3 to 19 fermions held together by springs and Coulomb repulsion in two dimensions

N identical fermions move in the two-dimensional continuum at zero total momentum, with H = Σpᵢ²/2m + Σv(rᵢⱼ) over all pairs and v(r) = r² + 3/r. Units are ħ = m = 1. They have two spin states. Bound the bottom E of the spectrum when these hold 2 + 1, 4 + 1, 10 + 8 or 15 + 4 particles.

Bounds are rounded outwards (lower ones down, upper ones up). Gaps come from the printed numbers.

Pairs. At zero total momentum H is the sum over pairs of ap² + v with a = 2/N (Hall–Post), so an even pair is above that operator's lowest even level, and an odd pair above its lowest odd one. Even pairs outnumber odd ones by at most Σ(column − row) over the Young diagram whose columns are the spin populations.
Stars. H is also half the sum, over each choice of a central particle, of the others moving independently around it in ap² + v with a = 1/(N − 1) (Lévy-Leblond). They must fill its levels by Pauli's rule. Let Fₙ be the sum of the lowest n states; labels such as 1p count the levels within a partial wave. A spin state with n particles then contributes [(N − n)Fₙ + nFₙ₋₁]/2.
Upper bounds come from determinants of oscillator orbitals, the lowest being exp(−r²/2s), filled in the order x, y, xx, xy, …. With Q quanta, their internal kinetic energy is (Q + (N − 1))/2s, and their potential energy is a sum of Talmi integrals Iₖ, the means of v in the densities r²ᵏ exp(−r²/2s). As v is convex in r², any tangent α + λr² lies below it, and that solvable problem bounds E from the same side (envelope theory).

N = 2 + 1. At a = 2/3 the even and odd levels are at least 5.304 and 5.855. The diagram gives 0, so on average at least 1.5 of the 3 pairs are odd, and E ≥ 1.5 × 5.304 + 1.5 × 5.855 ≥ 16.73. At a = 1/2 the lowest states are at or above 5.126 (1s) and 5.541 (1p ×2), so E ≥ 0.5 F₂ + 2 F₁ = 0.5 × 10.667 + 2 × 5.126 ≥ 15.58. The determinant has Q = 1 and ⟨H⟩ = 1.5/s + (3/2)I₀ + (3/2)I₁. At s = 0.759, I₀, I₁, … ≈ 5.834, 5.194, so ⟨H⟩ ≈ 1.98 + 16.54 and E ≤ 18.52. The tangent at r = 1.37 has α ≈ 3.285 and λ ≈ 0.4166, so E ≥ 3α + 3√(6λ) ≥ 14.59.

N = 4 + 1. At a = 2/5 the even and odd levels are at least 5.004 and 5.336. The diagram gives −5, so on average at least 7.5 of the 10 pairs are odd, and E ≥ 2.5 × 5.004 + 7.5 × 5.336 ≥ 52.53. At a = 1/4 the lowest states are at or above 4.784 (1s), 4.990 (1p ×2) and 5.500 (1d ×2), so E ≥ 0.5 F₄ + 2 F₃ + 2 F₁ = 0.5 × 20.264 + 2 × 14.764 + 2 × 4.784 ≥ 49.22. The determinant has Q = 4 and ⟨H⟩ = 4/s + (19/8)I₀ + (15/2)I₁ − (17/8)I₂ + (9/4)I₃. At s = 0.558, I₀, I₁, … ≈ 6.149, 4.749, 5.236, 6.037, so ⟨H⟩ ≈ 7.17 + 52.68 and E ≤ 59.85. The tangent at r = 1.38 has α ≈ 3.261 and λ ≈ 0.4292, so E ≥ 10α + 8√(10λ) ≥ 49.18.

N = 10 + 8. At a = 1/9 the even and odd levels are at least 4.503 and 4.593. The diagram gives −65, so at least 109 of the 153 pairs are odd, and E ≥ 44 × 4.503 + 109 × 4.593 ≥ 698.7. At a = 1/17 the lowest states are at or above 4.348 (1s), 4.395 (1p ×2), 4.529 (1d ×2), 4.735 (1f ×2), 4.996 (1g ×2) and 5.202 (2s), so E ≥ 4 F₁₀ + 5 F₉ + 5 F₈ + 4 F₇ = 4 × 46.860 + 5 × 41.658 + 5 × 36.662 + 4 × 31.666 ≥ 705.7. The determinant has Q = 34 and ⟨H⟩ = 25.5/s + ⟨V⟩. At s = 0.348, ⟨H⟩ ≈ 73.3 + 810.4 and E ≤ 883.7. The tangent at r = 1.31 has α ≈ 3.435 and λ ≈ 0.3328, so E ≥ 153α + 51√(36λ) ≥ 702.0.

N = 15 + 4. At a = 2/19 the even and odd levels are at least 4.488 and 4.573. The diagram gives −107, so at least 139 of the 171 pairs are odd, and E ≥ 32 × 4.488 + 139 × 4.573 ≥ 779.2. At a = 1/18 the lowest states are at or above 4.336 (1s), 4.381 (1p ×2), 4.508 (1d ×2), 4.703 (1f ×2), 4.952 (1g ×2), 5.165 (2s), 5.214 (2p ×2), 5.241 (1h ×2) and 5.351 (2d ×2), so E ≥ 2 F₁₅ + 7.5 F₁₄ + 7.5 F₄ + 2 F₃ = 2 × 72.850 + 7.5 × 67.499 + 7.5 × 17.606 + 2 × 13.098 ≥ 810.1. The determinant has Q = 44 and ⟨H⟩ = 31/s + ⟨V⟩. At s = 0.311, ⟨H⟩ ≈ 99.7 + 899.9 and E ≤ 999.6. The tangent at r = 1.34 has α ≈ 3.358 and λ ≈ 0.3766, so E ≥ 171α + 62√(38λ) ≥ 808.7.

Summary. The first bound puts every pair in the even level. The gap is between the best lower bound and the upper one, relative to the trial state's kinetic energy.
N | no Pauli rule | parity | stars | envelope | upper bound | gap
2 + 1 | 15.91 | 16.73 | 15.58 | 14.59 | 18.52 | 90% (parity)
4 + 1 | 50.04 | 52.53 | 49.22 | 49.18 | 59.85 | 102% (parity)
10 + 8 | 688.9 | 698.7 | 705.7 | 702.0 | 883.7 | 243% (stars)
15 + 4 | 767.4 | 779.2 | 810.1 | 808.7 | 999.6 | 190% (stars)